A Landau-level droplet of 20 bosons at L = 22 with V₀ and V₂ repulsion: bounds from smaller clusters

20 bosons in the plane are restricted to one Landau level, with orbitals of angular momentum 0, 1, 2, … and total angular momentum L = 22, which leaves 1,000 states. A pair of relative angular momentum m (even) has the energy V_m = 1 at m = 0, 0.25 at m = 2 and 0 beyond. Bound the least interaction energy E.

After allowing for any numerical error, bounds are rounded outwards (lower ones down, upper ones up), the certificate's constant down, and the first term of each S(x) up. Gaps come from the printed numbers.

The energy is Σ V_m n_m, where n_m ≥ 0 is the mean number of pairs with that m, so conditions on the n_m bound it from below. The m of the 190 pairs sum to 20/2 times the part of L that isn't in the centre of mass, so Σ m n_m ≤ 20·22/2 = 220, a mean m ≤ 22/19. The optimum, on the convex hull of V_m, is n₀ = 80 and n₂ = 110, with V₀ = 1 and V₂ = 0.25, so E ≥ 80·1 + 110·0.25 → 107.50.

The guiding-centre structure factor at wave number √x is a mean square. Averaged over directions, that says S(x) = 10 exp(x/2) + Σ n_m L_m(x) ≥ 0, with Laguerre's L_m. With the first term rounded up, that optimum has S(2) ≈ 27.19 + 80·1.000 + 110·(−1.000) ≈ −2.8. Imposing it at 19 points up to x = 5 gives 107.92, at n₀ ≈ 80.84, n₂ ≈ 108.31 and n₄ = 0.843 (rounded afterwards). The rounded certificate is V_m ≥ 0.85 − 0.225 m + 0.15 L_m(2) for m = 0, 2, …, 22, so E ≥ 190·0.85 − 0.225·220 − 0.15·27.19 ≥ 107.92.

Clusters give another bound. Let e_k(M) be the least energy of k particles with angular momentum M. Any k of the 20 have the same energy per pair as the whole, and a mean internal M ≤ 22(k − 1)/19, so the lower convex hull of e_k over all M ≤ 22 bounds that energy. Only M near the mean are listed, but the hull also takes in the others, bounded by diagonalization or by the hull for k − 1.
k = 3, mean M ≤ 44/19: for M = 0 to 7, e₃ ≥ 3, 3, 1.875, 1.3125, 1.3125, 1.0312, 0.4367, 0.4367. The one internal state at M = 0 has 3 V₀. The one internal state at M = 3 has (3 V₀ + 9 V₂)/4. The hull rests on M = 0 and 3, so E ≥ (190/3)·[(13/57)·3 + (44/57)·1.3125] ≥ 107.50.
k = 4, mean M ≤ 66/19: for M = 0 to 8, e₄ ≥ 6, 5.9999, 4.5, 3.75, 3, 2.9999, 2.2544, 1.9634, 1.4992. The hull rests on M = 0 and 4, so E ≥ (190/6)·[(5/38)·6 + (33/38)·3] ≥ 107.50.
k = 5, mean M ≤ 88/19: for M = 0 to 9, e₅ ≥ 10, 9.9999, 8.125, 7.1875, 6.25, 5.3125, 5.0993, 4.6021, 3.8072, 3.5445. The hull rests on M = 0 and 5, so E ≥ (190/10)·[(7/95)·10 + (88/95)·5.3125] ≥ 107.50.
k = 6, mean M ≤ 110/19: for M = 1 to 10, e₆ ≥ 14.9999, 12.75, 11.625, 10.5, 9.375, 8.25, 8.2499, 7.2158, 6.527, 5.9155. The hull rests on M = 0 and 6, so E ≥ (190/15)·[(2/57)·15 + (55/57)·8.25] ≥ 107.50.
k = 7, mean M ≤ 132/19: for M = 2 to 11, e₇ ≥ 18.375, 17.0625, 15.75, 14.4375, 13.125, 11.8125, 11.6642, 10.7319, 9.7579, 9.2081. The hull rests on M = 0 and 7, so E ≥ (190/21)·[(1/133)·21 + (132/133)·11.8125] ≥ 107.50.
k = 8, mean M ≤ 154/19: for M = 4 to 13, e₈ ≥ 22, 20.5, 19, 17.5, 16, 15.9999, 14.7478, 13.6874, 12.9377, 12.3122. The hull rests on M = 8 and 14, so E ≥ (190/28)·[(56/57)·16 + (1/57)·11.3436] ≥ 108.01.

From above, the best single configuration, in the orbitals 1¹⁹ 3¹ (exponents are occupations), has n₀, n₂, …, n₁₄ ≈ 95.00, 85.50, 9.50, 0, 0, 0, 0, 0 and, from all its unrounded n_m, E ≤ 116.38. Diagonalization gives 89.51, 91.14, 9.20, 0.15, 0.0004, 6×10⁻⁷, 0.00, 0 and E ≤ 112.30.
bound | largest matrix | E ≥ | gap/112.30 | time
pairs | 1 | 107.50 | 4.3% | –
pairs and S(x) | 1 | 107.92 | 3.9% | 6 ms
k = 3 | 8 | 107.50 | 4.3% | 9 ms
k = 4 | 15 | 107.50 | 4.3% | 9 ms
k = 5 | 23 | 107.50 | 4.3% | 10 ms
k = 6 | 35 | 107.50 | 4.3% | 10 ms
k = 7 | 49 | 107.50 | 4.3% | 10 ms
k = 8 | 638 | 108.01 | 3.8% | 0.2 s

For L = 19 to 24, the best of these methods, rerun at each L, put E in [118.75, 118.76], [115.00, 115.01], [111.25, 115.01], [108.01, 112.30], [106.07, 109.32], [104.13, 107.68]. So it falls strictly on reaching L = 20, where the lowest state can't be a centre-of-mass excitation.